Ising wheel of six spins with a uniform cavity mode

With Pauli matrices X, Y, Z, and no cut-off on the quanta, whose energy is the unit,
H = h + a†a + gV(a + a†), g = 0.2,
h = 0.5(X₁ + X₂ + X₃ + X₄ + X₅ + X₆) + 0.5(Z₁Z₂ + Z₁Z₃ + Z₁Z₄ + Z₁Z₅ + Z₁Z₆ + Z₂Z₃ + Z₂Z₆ + Z₃Z₄ + Z₄Z₅ + Z₅Z₆),
V = Z₁ + Z₂ + Z₃ + Z₄ + Z₅ + Z₆.
Enclose the lowest energy E.

Bounds are rounded outwards (lower ones down, upper ones up). Gaps come from the printed numbers.

h has the lowest level −3.76883. With |A|² = A†A, dropping |a + gV|² leaves h − 0.04V² ≥ −3.871, where
V² = 6 + 2(Z₁Z₂ + Z₁Z₃ + Z₁Z₄ + Z₁Z₅ + Z₁Z₆ + Z₂Z₃ + Z₂Z₄ + Z₂Z₅ + Z₂Z₆ + Z₃Z₄ + Z₃Z₅ + Z₃Z₆ + Z₄Z₅ + Z₄Z₆ + Z₅Z₆).
The bound ignores the commutators
C = [h, V] = −i(Y₁ + Y₂ + Y₃ + Y₄ + Y₅ + Y₆),
D = [V, C] = −2(X₁ + X₂ + X₃ + X₄ + X₅ + X₆),
C†C = 6 + 2(Y₁Y₂ + Y₁Y₃ + Y₁Y₄ + Y₁Y₅ + Y₁Y₆ + Y₂Y₃ + Y₂Y₄ + Y₂Y₅ + Y₂Y₆ + Y₃Y₄ + Y₃Y₅ + Y₃Y₆ + Y₄Y₅ + Y₄Y₆ + Y₅Y₆).

Eigenstates have ⟨[H, Va]⟩ = ⟨(C − V)a − gV²⟩ = 0. Adding cg times this and its adjoint turns the square into |a + g(1 − c)V − gcC|², and leaves h − g²[(1 + c²)V² − c(1 − c)D + c²C†C]. Its lowest level, a lower bound on E for any c, is at least −3.839 at c = 0.1, −3.830 at 0.15, −3.826 at 0.2, −3.826 at 0.25 and −3.832 at 0.3 (near the best of eleven values tried, 20 ms in all). For c = 0.2 the operator is
h − 0.0416V² + 0.0064D − 0.0016C†C = −0.2592 + 0.4872(X₁ + X₂ + X₃ + X₄ + X₅ + X₆) − 0.0032(Y₁Y₂ + Y₁Y₃ + Y₁Y₄ + Y₁Y₅ + Y₁Y₆ + Y₂Y₃ + Y₂Y₄ + Y₂Y₅ + Y₂Y₆ + Y₃Y₄ + Y₃Y₅ + Y₃Y₆ + Y₄Y₅ + Y₄Y₆ + Y₅Y₆) + 0.4168(Z₁Z₂ + Z₁Z₃ + Z₁Z₄ + Z₁Z₅ + Z₁Z₆ + Z₂Z₃ + Z₂Z₆ + Z₃Z₄ + Z₄Z₅ + Z₅Z₆) − 0.0832(Z₂Z₄ + Z₂Z₅ + Z₃Z₅ + Z₃Z₆ + Z₄Z₆).

The adiabatic bound works with the coordinate q = (a + a†)/2 instead. The zero-point energy of an oscillator of frequency κ gives a†a ≥ (1 − κ²)q² − (1 − κ)/2, and what is left can be minimized at each q. The lowest level of h + 0.4qV is concave in q, so it lies above its chords, and its slope is at most 2.4 in size. At q = 0, ±0.2, …, ±1.4 it is at least −3.769, −3.777, −3.8, −3.839, −3.895, −3.967, −4.058, −4.168. With κ = 0.7 the worst piece is −3.769 − 0.04q + 0.51q² − 0.15, at q ≈ 0.039, so E ≥ −3.920. A finer and wider grid gives −3.829 at κ = 0.88, and a coherent state at q = 0 gives E ≤ −3.768.

Ritz gives −3.8003 with 1 quantum, −3.80223 with 2 and −3.8023623 with 4. From below, E ≥ x if every 64×64 pivot Fₙ = h + n − x − (n + 1)g²VFₙ₊₁⁻¹V is positive, where a completed square shows Fₙ ≥ n/2 for large n. With that and Ritz at 17 quanta, E is in [−3.8023628, −3.8023627] (90 ms). Relative to the shift from h's level (≈ 0.0335) the gaps are 205% (square), 71% (commutator) and 80% (adiabatic).

uncertified means | h | V² | D | C†C
lowest level at c = 0 | −3.76 | 2.71 | 10.31 | 10.31
at c = 0.2 | −3.76 | 2.65 | 10.25 | 10.45
Ritz state, with ⟨a†a⟩ ≈ 0.014 | −3.74 | 2.55 | 10.09 | 11.00

As g varies, with the lower bounds on the left:
g | square | commutator (c) | adiabatic (κ) | E | coherent state
0.05 | −3.775 | −3.773 (0.2) | −3.773 (0.993) | [−3.771, −3.770] | −3.768
0.1 | −3.793 | −3.783 (0.2) | −3.784 (0.97) | [−3.777, −3.776] | −3.768
0.15 | −3.825 | −3.800 (0.2) | −3.804 (0.93) | [−3.788, −3.787] | −3.768
0.2 | −3.871 | −3.826 (0.2) | −3.829 (0.88) | [−3.803, −3.802] | −3.768
0.3 | −4.021 | −3.913 (0.25) | −3.920 (0.7) | [−3.854, −3.853] | −3.768
0.4 | −4.317 | −4.115 (0.25) | −4.096 (0.35) | [−3.969, −3.968] | −3.768